Overlapping pair projectors on a ring of eight sites

Each site has d states, and Pᵢⱼ projects two sites on the pair state (i,j) = Σₖ|kk⟩/√d. Enclose the lowest eigenvalue E₀ of
  (a) H = −P₁₂ − P₁₈ − P₂₃ − P₃₄ − P₄₅ − P₅₆ − P₆₇ − P₇₈, with d = 5
  (b) H = −P₁₂ − P₁₈ − P₂₃ − P₃₄ − P₄₅ − P₅₆ − P₆₇ − P₇₈, with d = 4
  (c) H = −P₁₂ − 2P₁₈ − P₂₃ − P₃₄ − 2P₄₅ − 4P₅₆ − 4P₆₇ − 4P₇₈, with d = 4

Bounds, including intermediate ones, are rounded outwards (lower ones down, upper ones up). Percentages come from the rounded numbers as printed.

(a) Giving each term its own lowest eigenvalue, E₀ ≥ −8. Two projectors that share a site obey PP′P = P/d², so their ranges overlap by 1/d. Divide each bond's coupling into weights w for its two ends. Around one site, Σ wP is then at most the top eigenvalue of the Gram matrix with diagonal w and other entries √(ww′)/d. That matrix is diagonal plus rank one, so a number λ, no less than any w, is at least that eigenvalue if Σ w/(dλ − (d − 1)w) ≤ 1. Split −H into the left sides of
  (1/2)P₁₂ + (1/2)P₁₈ ≤ 0.6, as 0.5/1 + 0.5/1 = 1
  (1/2)P₁₂ + (1/2)P₂₃ ≤ 0.6, as 0.5/1 + 0.5/1 = 1
  (1/2)P₂₃ + (1/2)P₃₄ ≤ 0.6, as 0.5/1 + 0.5/1 = 1
  (1/2)P₃₄ + (1/2)P₄₅ ≤ 0.6, as 0.5/1 + 0.5/1 = 1
  (1/2)P₄₅ + (1/2)P₅₆ ≤ 0.6, as 0.5/1 + 0.5/1 = 1
  (1/2)P₅₆ + (1/2)P₆₇ ≤ 0.6, as 0.5/1 + 0.5/1 = 1
  (1/2)P₆₇ + (1/2)P₇₈ ≤ 0.6, as 0.5/1 + 0.5/1 = 1
  (1/2)P₁₈ + (1/2)P₇₈ ≤ 0.6, as 0.5/1 + 0.5/1 = 1
So E₀ ≥ −24/5 = −4.8.

For an upper bound, take 4a + b with a = (1,2)(3,4)(5,6)(7,8), b = (1,2)(3,4)(5,8)(6,7). Two such products, drawn together, form loops, and overlap by d^(loops − pairs). Pᵢⱼ multiplies that by 1 if i and j are an odd number of steps apart on a loop, by 1/d if an even number, and by 1/d² if on different loops. So
  ⟨a|H|a⟩ = −(4 + 4/25) = −104/25
  ⟨a|b⟩ = 1/5, ⟨a|H|b⟩ = −(1/5)(5 + 3/25) = −128/125
  ⟨b|H|b⟩ = −(3 + 5/25) = −16/5
and ⟨H⟩ = [16·(−104/25) + 8·(−128/125) − 16/5]/[16 + 8·(1/5) + 1] = −3248/775 ≤ −4.1909.

Hence −4.8 ≤ E₀ ≤ −4.1909, a gap of 16% of the trial energy's depth below the spectrum's mean (at −8/25).

(b) Term by term, E₀ ≥ −8. Split −H into the left sides of
  (1/2)P₁₂ + (1/2)P₁₈ ≤ 0.625, as 0.5/1 + 0.5/1 = 1
  (1/2)P₁₂ + (1/2)P₂₃ ≤ 0.625, as 0.5/1 + 0.5/1 = 1
  (1/2)P₂₃ + (1/2)P₃₄ ≤ 0.625, as 0.5/1 + 0.5/1 = 1
  (1/2)P₃₄ + (1/2)P₄₅ ≤ 0.625, as 0.5/1 + 0.5/1 = 1
  (1/2)P₄₅ + (1/2)P₅₆ ≤ 0.625, as 0.5/1 + 0.5/1 = 1
  (1/2)P₅₆ + (1/2)P₆₇ ≤ 0.625, as 0.5/1 + 0.5/1 = 1
  (1/2)P₆₇ + (1/2)P₇₈ ≤ 0.625, as 0.5/1 + 0.5/1 = 1
  (1/2)P₁₈ + (1/2)P₇₈ ≤ 0.625, as 0.5/1 + 0.5/1 = 1
So E₀ ≥ −5.

For an upper bound, take 3a + 2b + c with a = (1,2)(3,4)(5,6)(7,8), b = (1,8)(2,3)(4,5)(6,7), c = (1,2)(3,4)(5,8)(6,7). So
  ⟨a|H|a⟩ = −(4 + 4/16) = −17/4
  ⟨a|b⟩ = 1/64, ⟨a|H|b⟩ = −(1/64)(8) = −1/8
  ⟨a|c⟩ = 1/4, ⟨a|H|c⟩ = −(1/4)(5 + 3/16) = −83/64
  ⟨b|H|b⟩ = −(4 + 4/16) = −17/4
  ⟨b|c⟩ = 1/16, ⟨b|H|c⟩ = −(1/16)(6 + 2/16) = −49/128
  ⟨c|H|c⟩ = −(3 + 5/16) = −53/16
and ⟨H⟩ = [9·(−17/4) + 12·(−1/8) + 6·(−83/64) + 4·(−17/4) + 4·(−49/128) − 53/16]/[9 + 12·(1/64) + 6·(1/4) + 4 + 4·(1/16) + 1] = −74/17 ≤ −4.3529.

Hence −5 ≤ E₀ ≤ −4.3529, a gap of 17% of the trial energy's depth below the spectrum's mean (at −1/2).

(c) Term by term, E₀ ≥ −19. Split −H into the left sides of
  (1/2)P₁₂ + (1/2)P₁₈ ≤ 0.625, as 0.5/1 + 0.5/1 = 1
  (1/2)P₁₂ + (1/2)P₂₃ ≤ 0.625, as 0.5/1 + 0.5/1 = 1
  (1/2)P₂₃ + (1/2)P₃₄ ≤ 0.625, as 0.5/1 + 0.5/1 = 1
  (1/2)P₃₄ + (1/2)P₄₅ ≤ 0.625, as 0.5/1 + 0.5/1 = 1
  (3/2)P₄₅ + (3/2)P₅₆ ≤ 1.875, as 1.5/3 + 1.5/3 = 1
  (5/2)P₅₆ + 2P₆₇ ≤ 2.87, as 2.5/3.98 + 2/5.48 ≤ 0.9932
  2P₆₇ + (5/2)P₇₈ ≤ 2.87, as 2/5.48 + 2.5/3.98 ≤ 0.9932
  (3/2)P₁₈ + (3/2)P₇₈ ≤ 1.875, as 1.5/3 + 1.5/3 = 1
So E₀ ≥ −11.99.

For an upper bound, take 4a + b with a = (1,2)(3,4)(5,6)(7,8), b = (1,2)(3,4)(5,8)(6,7). So
  ⟨a|H|a⟩ = −(10 + 9/16) = −169/16
  ⟨a|b⟩ = 1/4, ⟨a|H|b⟩ = −(1/4)(14 + 5/16) = −229/64
  ⟨b|H|b⟩ = −(6 + 13/16) = −109/16
and ⟨H⟩ = [16·(−169/16) + 8·(−229/64) − 109/16]/[16 + 8·(1/4) + 1] = −3271/304 ≤ −10.7598.

Hence −11.99 ≤ E₀ ≤ −10.7598, a gap of 13% of the trial energy's depth below the spectrum's mean (at −19/16).